Ground-state conditions on ⟨X⟩ for the transverse-field Ising ferromagnet on a modulated simple cubic lattice, J = (−0.5, −0.6, −1), h = 2

Spins 1/2 with Pauli matrices X, Y, Z sit on an infinite simple cubic lattice with a periodic pattern of couplings. Its 3D cell has six sites (A, B1, B2, C1, C2, D), and B1(0,1,0) is B1 shifted by (0,1,0) cells. Each cell's 18 bonds form three symmetry classes:
class 1, J₁ = −0.5: A–B1, A–B1(0,1,0), A–B1(−1,1,0), A–B2, A–B2(−1,0,0), A–B2(−1,1,0) (making sheets)
class 2, J₂ = −0.6: B1–C1, B1–C1(1,0,0), B1–C1(1,−1,0), B2–C2(0,0,−1), B2–C2(1,0,−1), B2–C2(0,1,−1) (making sheets)
class 3, J₃ = −1: C1–D, C1–D(0,1,0), C1–D(−1,1,0), C2–D, C2–D(1,0,0), C2–D(0,1,0) (making sheets)
H = Σ J ZᵢZⱼ − h Σ Xᵢ counts each bond once, with h = 2. Bound x(C), the mean of ⟨X⟩ over the C sites, from both sides, for every periodic state that has the least energy per site, e.

Bounds and ranges are rounded outwards (lower ends down, upper ends up). Widths and percentages come from the printed numbers.

Let z₁, z₂, z₃ be the means of ⟨ZZ⟩ over each class and x(A), x(B), x(C), x(D) those of ⟨X⟩ over each letter's sites. Then e = −0.5 z₁ − 0.6 z₂ − z₃ − (1/3)x(A) − (2/3)x(B) − (2/3)x(C) − (1/3)x(D). A ground state is stationary, ⟨[H, O]⟩ = 0 for any local O. It is also stable, ⟨P†[H, P]⟩ ≥ 0, as no local operator P can lower its energy (Bratteli–Kishimoto–Robinson). Both conditions are linear in the state, so they survive averaging over symmetries.

Call C1 site 0 and its neighbours B1, B1(−1,0,0), B1(−1,1,0), D, D(0,1,0), D(−1,1,0) sites 1 to 6. Then
  [H, Z₀]/2i = 2Y₀
  [H, Y₀]/2i = −2Z₀ + 0.6 X₀Z₁ + 0.6 X₀Z₂ + 0.6 X₀Z₃ + X₀Z₄ + X₀Z₅ + X₀Z₆
For P = aZ₀ + ibY₀, stability reads a²(2x(C)) + 2ab(2) + b²(2x(C) + 1.8 z₂ + 3z₃) ≥ 0 for all real a and b. So x(C) > 0 and, since |⟨ZZ⟩| ≤ 1, the determinant gives 2x(C)² + 4.8 x(C) ≥ 2. That alone proves x(C) ≥ 0.362.
Stationarity of Y₀Z₁, with equivalent strings merged, is
  0.6 x(C) + 2⟨Y₀Y₁⟩ − 2z₂ + 1.2 ⟨X₀Z₁Z₂⟩ + 2⟨X₀Z₁Z₄⟩ + ⟨X₀Z₁Z₆⟩ = 0.

Any state bounds e from above. These repeat a unit along the given cell vectors, perhaps with commuting or disjoint gates on top, so that interval arithmetic can evaluate them on the infinite lattice.
optimized unit | repeated by | e ≤
six unentangled spins | (1,0,0) (0,1,0) (0,0,1) | −2.6033
six spins with 18 commuting gates exp(−iθSᶻSᶻ), one a bond, in local axes | (1,0,0) (0,1,0) (0,0,1) | −2.6092
one 16-site and one 8-site cluster | (2,0,0) (0,2,0) (0,0,1) | −2.6061
one 16-site and one 8-site cluster joined by six 4-site gates | (2,0,0) (0,2,0) (0,0,1) | −2.6079

The matrix ⟨P†Q⟩ over any list of operators is positive semidefinite in every state. A ground state averaged over symmetries keeps its energy, so entries can be equated under translations and 12 point operations, and many vanish or coincide by spin symmetries and time reversal. Optimizing over the remaining entries, or moments, is a semidefinite program, whose dual certificate is verified in interval arithmetic. Lists are centred on A, B1, C1 and D, with 1 included, and reach is the sum of an operator's sites' distances from the centre, in bonds. This positivity uses X, Y, Z to reach 2 (75+75+75+75); H's own bond strings to reach 3 (36+36+36+36); other Pauli strings on bonds to reach 1 (48+48+48+48). Stability uses X, Y, Z to reach 1 (21+21+21+21); bond strings to reach 1 (54+54+54+54). The equations come from those short products O of two listed operators whose commutator needs no new moment. Each row minimizes and maximizes x(C), and also e where no trial energy is assumed.
row | constraints | moments | equations | x(C) | width, of the possible 2 | e | seconds for x(C)
1 | positivity, and e at most the unentangled state's | 970 | 0 | 0.319 to 0.572 | 13% | ≥ −2.6184 | 2
2 | positivity, and e at most the best trial state's | 970 | 0 | 0.349 to 0.545 | 9.8% | ≥ −2.6184 | 2
3 | positivity and stationarity, with no trial state | 970 | 22 | −1.000 to 1.000 | 100% | −2.6179 to 2.6179 | 2
4 | row 3, and stability for P on one site | 970 | 22 | 0.422 to 0.937 | 26% | −2.6179 to −2.0090 | 3
5 | row 3, and stability for sums of one-site operators | 970 | 22 | 0.423 to 0.919 | 25% | −2.6179 to −2.1080 | 2
6 | row 5, with bond strings in those sums | 1382 | 76 | 0.432 to 0.908 | 24% | −2.6161 to −2.1577 | 7
7 | row 6 without stationarity | 1382 | 0 | 0.431 to 0.917 | 24% | −2.6168 to −2.1469 | 6
8 | row 6, and e at most the best trial state's | 1382 | 76 | 0.432 to 0.466 | 1.7% | ≥ −2.6161 | 8
9 | row 8 with longer lists | 3532 | 440 | 0.432 to 0.459 | 1.4% | ≥ −2.6133 | 64

Row 9 takes X, Y, Z to reach 2 (75+75+75+75) for stability. The trial energy alone (row 2) leaves a window of 0.196, stability and stationarity alone (row 6) leave 0.476, and together (row 8) they leave 0.034. With no wavefunction at all, the conditions prove e ≤ −2.1577, which is weaker than even the unentangled state.

The rows' certificates aren't printed. Row 9 gives the best lower bound on e, and a trial state the best upper one. So −2.6133 ≤ e ≤ −2.6092, which is 0.0059 to 0.0100 below the unentangled state's −2.6033. Quantum Monte Carlo on 1536 sites at temperature 1/10 gives an uncertified −2.6096 ± 0.0006.
The result is 0.432 ≤ x(C) ≤ 0.459, from row 9. The unentangled state has 0.423, which is ruled out, and the best trial state has 0.433. Row 8 also bounds other symmetry-averaged means:
mean | proved range
z₁ | 0.573 to 0.623
z₂ | 0.692 to 0.729
z₃ | 0.813 to 0.846
ZZ on A–C1 (2 steps apart) | 0.624 to 0.687
ZZ on A–A(1,0,0) (2 steps apart) | 0.508 to 0.585
ZZ on A–B1(1,0,0) (3 steps apart) | 0.523 to 0.626

At other fields, row 6 needs no trial state to give:
h | x(C) | e | width of e's range, relative to its lower end
0.5 | 0.104 to 0.815 | −2.1318 to −0.6973 | 67%
1 | 0.210 to 0.843 | −2.2276 to −1.1967 | 46%
1.5 | 0.319 to 0.878 | −2.3887 to −1.6788 | 30%
2.5 | 0.550 to 0.931 | −2.9086 to −2.6382 | 9.3%
3 | 0.671 to 0.948 | −3.2635 to −3.1216 | 4.3%
4 | 0.883 to 0.968 | −4.1276 to −4.0967 | 0.75%